Two-electron density-matrix bounds for singlet stannylene (SnH₂), (6e, 6o)

The model geometry, chosen for the singlet, is C2v, with these bond lengths in Å: each Sn–H 1.78. Angle: H1–Sn–H2 90°. H is the Coulomb Hamiltonian of 6 electrons in the 6 natural orbitals of a ¹A₁ CASSCF/def2-TZVP (core potential on Sn) solution, with 9 inner orbitals (4 a₁, 1 a₂, 2 b₁, 2 b₂) kept full. This finite model is defined by its integrals in double precision, and its lower bounds say nothing about the continuum.

Orbitals (C2v labels; main atomic weights):
1 (a₁): σ(Sn–H); H 1s 46%, Sn 5s 39%
2 (b₂): σ(Sn–H); H 1s 60%, Sn 5p 38%
3 (a₁): on Sn; Sn 5p 46%, Sn 5s 45%
4 (b₁): Sn 5pπ
5 (b₂): σ*(Sn–H); Sn 5p 56%, H 1s 40%
6 (a₁): σ*(Sn–H); H 1s 45%, Sn 5p 38%

The determinant Φ with occupations |222000⟩ lies at −214.4739 hartree. E is H's lowest singlet eigenvalue, in millihartree (mEh) from there, and −E will be called the correlation energy. How closely does each positivity condition bound E, and what does it forbid?

Energy bounds are rounded outwards (lower ones down, upper ones up). The gaps and percentages that follow come from the printed numbers, and are rounded down where marked ≥.

⟨H⟩ is linear in the one- and two-electron density matrices (the moments), so its minimum under conditions that every state obeys is a lower bound, here certified in interval arithmetic. The minimizing moments are called the optimum. With annihilators a, occupations n = a†a and their total N, ⟨B†B⟩ ≥ 0 for any linear combination B of monomials aa (D), a†a† (Q) or a†a (G). For aaa (T1) or a†aa (T2), the three-electron terms cancel in ⟨B†B + BB†⟩ ≥ 0. The moments are spin-invariant, and obey the sum rules ⟨X(N − 6)⟩ = ⟨XS_z⟩ = 0 for X = 1 or a†a. So the 6 electrons form 6 singlet and 9 triplet pairs, as do the 6 holes. The 135 distinct moments fill blocks of these sizes.
operators | A₁ | A₂ | B₁ | B₂
D, Q, spin 0 | 10 | 2 | 3 | 6
D, Q, spin 1 | 4 | 2 | 3 | 6
G, spin 0 | 14 | 4 | 6 | 12
G, spin 1 | 14 | 4 | 6 | 12
T1, spin 1/2 | 23 | 12 | 13 | 22
T1, spin 3/2 | 4 | 6 | 4 | 6
T2, spin 1/2 | 72 | 36 | 40 | 68
T2, spin 3/2 | 27 | 18 | 17 | 28

H couples Φ by V = 76 mEh to a function with occupations |220200⟩ that lies Δ = 389 above it, so those two alone reach about Δ/2 − √(V² + Δ²/4) = −14. Full CI (56 ¹A₁ functions) gives a state Ψ with the leading weights |222000⟩ 0.936, |220200⟩ 0.029, |112011⟩ 0.0090, |202020⟩ 0.0061, |211011⟩ 0.0052, |202002⟩ 0.0040 and occupations 1.979, 1.964, 1.927, 0.065, 0.035, 0.031. Ψ proves E ≤ −50.0326 and is numerically exact, so a lower bound's gap to that is its own slack. Among cheaper upper bounds, CISD (20 functions) gives −48.10, CISDT (36 functions) gives −48.18 and CISDTQ (52 functions) gives −50.0139.

In the ladder, Pauli caps each spin orbital at one electron. An eigenvalue is the least value of a condition's mean square over B with coefficients of norm 1, and the last column has those below −10⁻⁵ of the next two conditions, at each optimum.
conditions | E ≥ | gap | gap over −E | seconds | eigenvalues
D | −1425 | 1374.9674 | 2748% | 0.02 | Q −2.0, G −6.0
D+Pauli | −983 | 932.9674 | 1865% | 0.03 | Q −0.98, G −2.5
DQ | −76.8 | 26.7674 | 53% | 0.04 | G −0.087, T1 −0.042
DG | −56.96 | 6.9274 | 14% | 0.07 | Q −0.032, T1 −0.026
DQG | −52.53 | 2.4974 | 5.0% | 0.08 | T1 −0.0052, T2 −0.0073
DQG+T1 | −50.488 | 0.4554 | 0.91% | 0.1 | T2 −0.0013
DQG+T2 | −50.0450 | 0.0124 | 0.025% | 0.4 | –
DQG+T1+T2 | −50.0450 | 0.0124 | 0.025% | 0.4 | –

D alone lets orbital 2 [σ(Sn–H)] hold 2.96 electrons, and Pauli closes 32% of the D gap.

The D+Pauli optimum violates Q, for example on orbitals 1, 2 [σ(Sn–H)]. Take B₁ = a†₁↑a†₁↓ and B₂ = a†₂↑a†₂↓.
rounded mean of | Ψ | D+Pauli
B₁†B₁ = (1−n₁↑)(1−n₁↓) = 1 − n₁↑ − n₁↓ + n₁↑n₁↓ | 0.004 | 0.263
B₂†B₂ = (1−n₂↑)(1−n₂↓) = 1 − n₂↑ − n₂↓ + n₂↑n₂↓ | 0.011 | 0.133
B₁†B₂ = a₁↓a₁↑a†₂↑a†₂↓ = a†₂↑a†₂↓a₁↓a₁↑ | 0.006 | −1.072
In the last column the cross term's size exceeds the Cauchy–Schwarz limit √(0.263×0.133) = 0.187. For B = B₁ + B₂, ⟨B†B⟩ = 0.263 + 0.133 − 2×1.072 = −1.748, against 0.027 in Ψ. In all, Q closes 97% of the D+Pauli gap. Imposing this 2×2 block alone gives E ≥ −861, or 13% of the gain from Q. All of Q on these 2 orbitals gives E ≥ −702, or 31% of that gain.

The DQ optimum violates G, for example on orbitals 5, 6 [σ*(Sn–H)]. Take B₁ = a†₆↑a₅↓ and B₂ = a†₅↑a₆↓.
rounded mean of | Ψ | DQ
B₁†B₁ = n₅↓(1−n₆↑) = n₅↓ − n₅↓n₆↑ | 0.010 | 0.002
B₂†B₂ = (1−n₅↑)n₆↓ = n₆↓ − n₅↑n₆↓ | 0.008 | 0.000
B₁†B₂ = a†₅↓a₆↑a†₅↑a₆↓ = −a†₅↑a†₅↓a₆↓a₆↑ | −0.008 | −0.022
In the last column B₂ has a mean square of about zero, which by Cauchy–Schwarz leaves no room for such a cross term. For B = B₁ + B₂, ⟨B†B⟩ = 0.002 + 0.000 − 2×0.022 = −0.042, against 0.002 in Ψ. In all, G closes 91% of the DQ gap. Imposing this 2×2 block alone gives E ≥ −73.9, or 12% of the gain from G. All of G on these 2 orbitals gives E ≥ −66.60, or 42% of that gain.

The DG optimum violates Q, for example on orbitals 2 [σ(Sn–H)], 3 [on Sn], 4 [Sn 5pπ] and 5 [σ*(Sn–H)]. Take B₁ = a†₅↑a†₅↓, B₂ = a†₄↑a†₄↓, B₃ = a†₃↑a†₃↓ and B₄ = a†₂↑a†₂↓.
rounded mean of | Ψ | DG
B₁†B₁ = (1−n₅↑)(1−n₅↓) = 1 − n₅↑ − n₅↓ + n₅↑n₅↓ | 0.975 | 0.976
B₂†B₂ = (1−n₄↑)(1−n₄↓) = 1 − n₄↑ − n₄↓ + n₄↑n₄↓ | 0.968 | 0.960
B₃†B₃ = (1−n₃↑)(1−n₃↓) = 1 − n₃↑ − n₃↓ + n₃↑n₃↓ | 0.032 | 0.035
B₄†B₄ = (1−n₂↑)(1−n₂↓) = 1 − n₂↑ − n₂↓ + n₂↑n₂↓ | 0.011 | 0.012
B₁†B₂ = a₅↓a₅↑a†₄↑a†₄↓ = a†₄↑a†₄↓a₅↓a₅↑ | 0.007 | 0.021
B₁†B₃ = a₅↓a₅↑a†₃↑a†₃↓ = a†₃↑a†₃↓a₅↓a₅↑ | −0.043 | −0.087
B₁†B₄ = a₅↓a₅↑a†₂↑a†₂↓ = a†₂↑a†₂↓a₅↓a₅↑ | −0.079 | −0.088
B₂†B₃ = a₄↓a₄↑a†₃↑a†₃↓ = a†₃↑a†₃↓a₄↓a₄↑ | −0.169 | −0.181
B₂†B₄ = a₄↓a₄↑a†₂↑a†₂↓ = a†₂↑a†₂↓a₄↓a₄↑ | −0.001 | −0.016
B₃†B₄ = a₃↓a₃↑a†₂↑a†₂↓ = a†₂↑a†₂↓a₃↓a₃↑ | 0.005 | −0.008
For B = B₁ + B₂ + 5B₃ + 4B₄, the last column gives ⟨B†B⟩ = 0.976 + 0.960 + 25×0.035 + 16×0.012 + 2×0.021 − 10×0.087 − 8×0.088 − 10×0.181 − 8×0.016 − 40×0.008 = −0.787, against 0.373 in Ψ. In all, Q closes 64% of the DG gap. Imposing this 4×4 block alone gives E ≥ −56.53, or 9.7% of the gain from Q. All of Q on these 4 orbitals gives E ≥ −56.47, or 11% of that gain.

The DQG optimum violates T1, for example on orbitals 1, 2 [σ(Sn–H)], 3 [on Sn] and 5, 6 [σ*(Sn–H)]. Take B₁ = a₅↓a₃↑a₁↑ and B₂ = a₆↓a₂↑a₁↑ (braces are anticommutators).
rounded mean of | Ψ | DQG
{B₁†, B₁} = n₁↑n₃↑n₅↓ + (1−n₁↑)(1−n₃↑)(1−n₅↓) = 1 − n₁↑ − n₃↑ − n₅↓ + n₁↑n₃↑ + n₁↑n₅↓ + n₃↑n₅↓ | 0.0101 | 0.0066
{B₂†, B₂} = n₁↑n₂↑n₆↓ + (1−n₁↑)(1−n₂↑)(1−n₆↓) | 0.0025 | 0.0003
{B₁†, B₂} = [n₁↑ + (1−n₁↑)]a†₃↑a†₅↓a₆↓a₂↑ = a†₃↑a†₅↓a₆↓a₂↑ | −0.0049 | −0.0043
In the last column the cross term's size exceeds the Cauchy–Schwarz limit √(0.0066×0.0003) = 0.0014. For B = B₁ + 2B₂, ⟨B†B + BB†⟩ = 0.0066 + 4×0.0003 − 4×0.0043 = −0.0094, against 0.0005 in Ψ. In all, T1 closes 82% of the DQG gap. Imposing this 2×2 block alone gives E ≥ −52.37, or 7.8% of the gain from T1. All of T1 on these 5 orbitals gives E ≥ −50.919, or 79% of that gain.

The DQG optimum violates T2, for example on orbitals 1 [σ(Sn–H)] and 5, 6 [σ*(Sn–H)]. Take B₁ = a†₆↓a₅↑a₁↓ and B₂ = a†₅↓a₆↑a₁↓.
rounded mean of | Ψ | DQG
{B₁†, B₁} = n₁↓n₅↑(1−n₆↓) + (1−n₁↓)(1−n₅↑)n₆↓ = n₆↓ + n₁↓n₅↑ − n₁↓n₆↓ − n₅↑n₆↓ | 0.0113 | 0.0140
{B₂†, B₂} = n₁↓(1−n₅↓)n₆↑ + (1−n₁↓)n₅↓(1−n₆↑) | 0.0066 | 0.0018
{B₁†, B₂} = −[n₁↓ + (1−n₁↓)]a†₅↑a†₅↓a₆↓a₆↑ = −a†₅↑a†₅↓a₆↓a₆↑ | −0.0084 | −0.0078
In the last column the cross term's size exceeds the Cauchy–Schwarz limit √(0.0140×0.0018) = 0.0050. For B = B₁ + 2B₂, ⟨B†B + BB†⟩ = 0.0140 + 4×0.0018 − 4×0.0078 = −0.0100, against 0.0041 in Ψ. In all, T2 closes 99.5% of the DQG gap. Imposing this 2×2 block alone gives E ≥ −52.26, or 11% of the gain from T2. All of T2 on these 3 orbitals gives E ≥ −52.05, or 19% of that gain.

The DQG+T1 optimum violates T2, for example on orbitals 2 [σ(Sn–H)] and 4 [Sn 5pπ]. For B = a†₄↓a₄↑a₂↑, {B†, B} = n₂↑n₄↑(1−n₄↓) + (1−n₂↑)(1−n₄↑)n₄↓ = n₄↓ + n₂↑n₄↑ − n₂↑n₄↓ − n₄↑n₄↓ has the rounded mean 0.0000 in Ψ, but −0.0003 in that optimum. In all, T2 closes 97% of the DQG+T1 gap. Imposing this inequality alone gives E ≥ −50.470, or 4.1% of the gain from T2. All of T2 on these 2 orbitals gives E ≥ −50.470, or 4.1% of that gain.

The optima's moments, here and above, are uncertified. In this selection, n with no arrow counts both spins, and S is an orbital's spin.
rounded mean of | Ψ | DQG+T1+T2 | DQG+T1 | DQG | DQ
n₁ | 1.979 | 1.979 | 1.979 | 1.975 | 1.955
n₂ | 1.964 | 1.964 | 1.963 | 1.964 | 1.952
n₃ | 1.927 | 1.926 | 1.924 | 1.919 | 1.936
n₄ | 0.065 | 0.065 | 0.067 | 0.072 | 0.064
n₅ | 0.035 | 0.035 | 0.035 | 0.038 | 0.048
n₆ | 0.031 | 0.031 | 0.031 | 0.031 | 0.045
a†₄↑a†₄↓a₃↓a₃↑ | −0.169 | −0.169 | −0.171 | −0.175 | −0.163
a†₅↑a†₅↓a₂↓a₂↑ | −0.079 | −0.079 | −0.079 | −0.090 | −0.134
a†₆↑a†₆↓a₂↓a₂↑ | −0.064 | −0.064 | −0.064 | −0.064 | −0.097
S₅·S₆ | −0.011 | −0.011 | −0.010 | −0.007 | −0.026
S₁·S₂ | −0.007 | −0.007 | −0.006 | −0.005 | 0.000

So −50.0450 ≤ E ≤ −50.0326. CISD provably holds at least 48.10/52.53 ≥ 91.5% of the correlation energy by DQG, and 48.10/50.0450 ≥ 96.1% by DQG+T1+T2.